An off-centre donor in a flat parabolic dot and a perpendicular magnetic field

The confinement has ω_x = 1 and ω_y = 1, and B = 2 lies along z. In effective atomic units and without spin, H = ½(p + A)² + ½(x − 2)² + ½y² − 1/r, with A = (−y, x). Enclose E, the lowest level, in the 2D continuum.

Bounds, including intermediate ones, are rounded outwards (lower ones down, upper ones up). Gaps and percentages come from the printed numbers.

Expanded, H = H₀ − 1/r with H₀ = ½p² + r² − 2x + L_z + 2. Its normal modes have Ω⁴ − 6Ω² + 1 = 0, or Ω = 0.4142 and 2.414. So its spectrum starts at E₀ ≈ 1.414.

By the diamagnetic inequality, 0.47(p + A)² − 1/r ≥ −2/0.94. The rest of H is at least 0.252, so E ≥ −1.876. Giving 0.165p² to the attraction puts its level n = 1/2 at −2/0.33. Then H₀ − 0.165p² has Ω⁴ − 4.68Ω² + 0.1156 = 0, or Ω = 0.1576 and 2.158; and a classical minimum of −33/17, so it's at least −0.784. Together, E ≥ −6.845. From above, the trial function e^(−λr) with n, m = 1/2, 0 has ⟨H⟩ = 0.5λ² − 2λ + 2 + 1.5/λ², and λ = 2.3 gives E ≤ 0.329.

To prove E ≥ ε, show that H − ε has no negative eigenvalue. For a share t of the kinetic energy, write H − ε = [t(p² + λ²)/2 − 1/r] + W. The bracket is diagonal in the Sturmians, which are Coulomb functions with the common exponent λ and ⟨1/r⟩ = 1. Its entries are tλn − 1, with n = radial nodes + |m| + ½, so only the first few are negative. If W ≥ 0, then W ≥ WP(PWP)⁻¹PW for any projector P (Aronszajn), and with P on a few Sturmians that leaves a finite matrix. For one function φ, with w = ⟨s, Wφ⟩ on each Sturmian s, the determinant changes sign, so that one negative eigenvalue is lifted, if ⟨φ, Wφ⟩ + Σw²/(tλn − 1) < 0. Sturmians left out of a table have w = 0.

Take t = 0.25, λ = 3 and ε = −1.1. Then H₀ − 0.125p² has Ω⁴ − 5Ω² + 0.25 = 0, or Ω = 0.224745 and 2.22474; and a classical minimum of −1, so it's at least 0.22474. That is at least ε + tλ²/2 = 0.025, so W ≥ 0. For the single Sturmian φ with n, m = 1/2, 0, which L_z annihilates,
  Wφ = [1.125/r − 1.4 + r² − 2x]φ.
The table has each operator's element between s and φ at λ = 1. By scaling, w is their sum with the weights −1.4/3 ≈ −0.46667, 1/3³ ≈ 0.037037 and −2/3² ≈ −0.22222, plus 1.125 for s = φ.
s (n, m) | overlap | r² | x | w | tλn − 1 | w²/(tλn − 1)
1/2, 0 | 1/2 | 3/4 | 0 | 0.9194 | −0.625 | −1.352
3/2, 0 | −1/2 | −9/4 | 0 | 0.1500 | 0.125 | 0.1800
3/2, 1 | 0 | 0 | 3√2/8 | −0.1178 | 0.125 | 0.1110
3/2, −1 | 0 | 0 | 3√2/8 | −0.1178 | 0.125 | 0.1110
5/2, 0 | 0 | 9/4 | 0 | 0.08333 | 0.875 | 0.0079
5/2, 1 | 0 | 0 | −√6/8 | 0.06804 | 0.875 | 0.0053
5/2, −1 | 0 | 0 | −√6/8 | 0.06804 | 0.875 | 0.0053
7/2, 0 | 0 | −3/4 | 0 | −0.02778 | 1.625 | 4.7e-4
The last column and ⟨φ, Wφ⟩ = 0.9194 add up to −0.012 < 0. That lifts the bracket's only negative entry, so E ≥ −1.1.

Now P takes all Sturmians with n ≤ N. The upper bound is Rayleigh–Ritz's in the same shells, with its own λ, and both are checked in interval arithmetic.
N | functions | λ | t | lower | upper | gap/binding | seconds, given λ
1/2 | 1 | 2.9 | 0.26 | −1.0 | 0.33 | 1.0 | 0.04
3/2 | 4 | 2.2 | 0.23 | −0.23 | 0.151 | 0.29 | 0.04
5/2 | 9 | 3 | 0.16 | 0.050 | 0.125 | 0.058 | 0.04
9/2 | 25 | 4 | 0.115 | 0.1056 | 0.1122 | 0.0051 | 0.05
13/2 | 49 | 4 | 0.115 | 0.11002 | 0.11081 | 6.1e-4 | 0.04
19/2 | 100 | 4 | 0.115 | 0.110584 | 0.1106108 | 2.1e-5 | 0.1
27/2 | 196 | 5 | 0.083 | 0.11060405 | 0.11060438 | 2.5e-7 | 0.2
With E₀ ≈ 1.414213562, the binding energy obeys 1.30360918 ≤ E₀ − E ≤ 1.30360952, and relative gaps use its lower end. The earlier lower bounds fall short of the best upper one by 152% (diamagnetic inequality), 534% (shared kinetic energy) and 93% (one-function projection).

Perturbation theory from −2 adds 2.375 at first order, and −159/1024 (|m| = 0) and −21/64 (|m| = 1) at second order. Its total, −0.108, is below the best lower bound by 17% of the binding energy.

Keeping only the lowest angular momenta, at N = 19/2 and the same λ, with t searched afresh:
max abs(m) | its weight in ψ at N = 27/2 (uncertified) | lower | upper
0 | 0.9062 | −0.75 | 0.31
1 | 0.0784 | 0.00 | 0.136
2 | 0.0117 | 0.1007 | 0.1164
3 | 0.0027 | 0.1089 | 0.1123
4 | 7.2e-4 | 0.11026 | 0.11110

The best Ritz function's moments (uncertified), with the first trial's in brackets, are ⟨1/r⟩ ≈ 3.86 (4.60), ⟨x²⟩ ≈ 0.284 (0.142), ⟨y²⟩ ≈ 0.148 (0.142), ⟨x⟩ ≈ 0.246 (0) and ⟨L_z⟩ ≈ −0.0833 (0).

Varying a factor on the confining frequencies:
factor | E₀ | binding at least | at most
0.3 | 1.044 | 2.6887 | 2.6888
0.7 | 1.221 | 2.0530 | 2.0531
1 | 1.414 | 1.3036 | 1.3037
1.4 | 1.720 | 0.5819 | 0.5820

The lowest level of H + gx is concave in g, and its slope is the mean ⟨x⟩. So the chords between lower bounds at ±g and E ≤ 0.11060438 enclose that mean.
g | lower at g | lower at −g | mean ≥ | ≤
0.6 | 0.21811061 | −0.39480000 | 0.17 | 0.85
0.06 | 0.12480797 | 0.09522391 | 0.236 | 0.257
0.006 | 0.11207408 | 0.10912232 | 0.2449 | 0.2471